Certified bond orders and spin densities of a seven-site cluster with 13 bonds in the Hubbard model

The seven sites have one orbital each, and the 13 bonds are 1–2–…–7, 1–4, 1–5, 1–6, 2–5, 3–5, 3–6 and 4–7. The Hamiltonian is H = −t Σ hᵢⱼ + U Σ nᵢ↑nᵢ↓, where hᵢⱼ = Σσ (c†ᵢσ cⱼσ + h.c.) hops along a bond. Here t = 1 and U = 1, so energies are in units of t.

Consider the lowest state of this finite lattice model with five electrons and total spin S = Sᶻ = 1/2, or the equal mixture if there are several. We bound its expectation values of 12 local operators X, such as h₄₇, Sᶻ₁, n₄↑n₄↓ and S₄·S₇. A bond's order is ⟨hᵢⱼ⟩/2.

Bounds are rounded outwards (lower ones down, upper ones up). Ratios and percentages come from the printed numbers.

The one-electron levels are −3.909, −0.858, 0 (twice), 0.639, 1.339 and 2.790, so five free electrons leave an open shell, with one in the two orbitals at 0. A Lanczos vector of spin 1/2 over 735 determinants shows that the lowest doublet has ⟨H⟩ ≤ −8.7804, against −8.7079 for the best determinant found, a correlation energy of 0.0725. So that doublet's ⟨X⟩ lies between the least and greatest values over all moments that obey its ceiling on ⟨H⟩, make ⟨A†B⟩ a positive semidefinite matrix, and have ⟨A†Z⟩ = 0 for Z = Σnᵢ − 5 and the total Sᶻ − 1/2 and S⁺. They are also invariant under the four permutations of the sites that preserve H. A and B run over 1, cᵢσ, nᵢ, nᵢ↑nᵢ↓, cᵢ↑cᵢ↓ and the spins Sᵢ and the families below, together with adjoints, spin-rotated images and i ↔ j.

level | added | moments | ⟨H⟩ ≥ | room under the ceiling | room/correlation energy | seconds for all X
1 | nᵢ↓cᵢ↑ on the 7 sites | 233 | −8.8846 | 0.1042 | 144% | 2.1
2 | Sᶻᵢcⱼ↑ + S⁻ᵢcⱼ↓ on the 13 bonds | 627 | −8.8253 | 0.0449 | 62% | 12
3 | Sᶻᵢcₖ↑ + S⁻ᵢcₖ↓ on the 7 pairs i, k two bonds apart; nᵢcⱼ↑ on the 13 bonds; c†ᵢσ cⱼσ′ and cᵢσ cⱼσ′ on the 13 bonds | 1852 | −8.7876 | 0.0072 | 9.9% | 140
4 | stationarity conditions, ⟨[H, A†B]⟩ = 0, true of any eigenstate, for A and B of the form cᵢ↑ or nᵢ↓cᵢ↑ | 1882 | −8.7864 | 0.0060 | 8.3% | 140

Each end of each interval on ⟨X⟩ has its own verified certificate.

X | level 1 | level 2 | level 3 | level 4 | symmetry-averaged trial state
h₁₂ | [0.56, 0.96] | [0.63, 0.90] | [0.7173, 0.8202] | [0.7604, 0.7774] | 0.7692
h₁₄ | [0.32, 0.61] | [0.369, 0.559] | [0.4254, 0.5013] | [0.4579, 0.4687] | 0.4627
h₁₅ | [0.73, 1.01] | [0.791, 0.965] | [0.8428, 0.9119] | [0.8737, 0.8820] | 0.8773
h₂₅ | [0.67, 1.30] | [0.81, 1.23] | [0.970, 1.129] | [1.033, 1.067] | 1.058
h₄₇ | [0.85, 1.23] | [0.97, 1.20] | [1.0656, 1.1489] | [1.0906, 1.1229] | 1.1142
h₄₇ − h₁₄ | [0.29, 0.87] | [0.44, 0.81] | [0.5736, 0.7149] | [0.6235, 0.6634] | 0.6515
Sᶻ₁ | [−0.05, 0.30] | [0.02, 0.29] | [0.184, 0.265] | [0.194, 0.261] | 0.260
Sᶻ₅ | [−0.11, 0.11] | [−0.076, 0.064] | [−0.0245, 0.0065] | [−0.0123, −0.0065] | −0.0106
n₄↑n₄↓ | [0.008, 0.158] | [0.023, 0.124] | [0.0369, 0.0705] | [0.0438, 0.0654] | 0.0464
n₇↑n₇↓ | [0.01, 0.32] | [0.087, 0.285] | [0.1454, 0.2247] | [0.1672, 0.1967] | 0.1873
S₁·S₄ | [−0.44, 0.28] | [−0.143, 0.044] | [−0.0370, −0.0123] | [−0.0325, −0.0162] | −0.0223
S₄·S₇ | [−0.52, 0.51] | [−0.228, −0.068] | [−0.1584, −0.1188] | [−0.1526, −0.1272] | −0.1349

Level 1 proves that ⟨h₄₇⟩ > ⟨h₁₄⟩. Level 4 proves that the spin density on site 5 is negative. Subtracting level 4's intervals of h₄₇ and h₁₄ would give [0.6219, 0.6650], 1.08 times as wide as bounding the difference itself. Stationarity narrows the intervals by 17% for Sᶻ₁ up to 88% for h₁₅.

A worse trial state raises the ceiling. At level 3 the interval for h₁₄ then grows like this:

ceiling raised by | room | interval | width/√room
0 | 0.0072 | [0.4254, 0.5013] | 0.89
0.007 | 0.0142 | [0.4096, 0.5163] | 0.90
0.02 | 0.0272 | [0.3884, 0.5360] | 0.89
0.1 | 0.1072 | [0.3114, 0.6036] | 0.89

From the first row to the third, the width goes as the room to the power 0.50, near the ½ expected if the least energy at fixed ⟨X⟩ is quadratic in ⟨X⟩.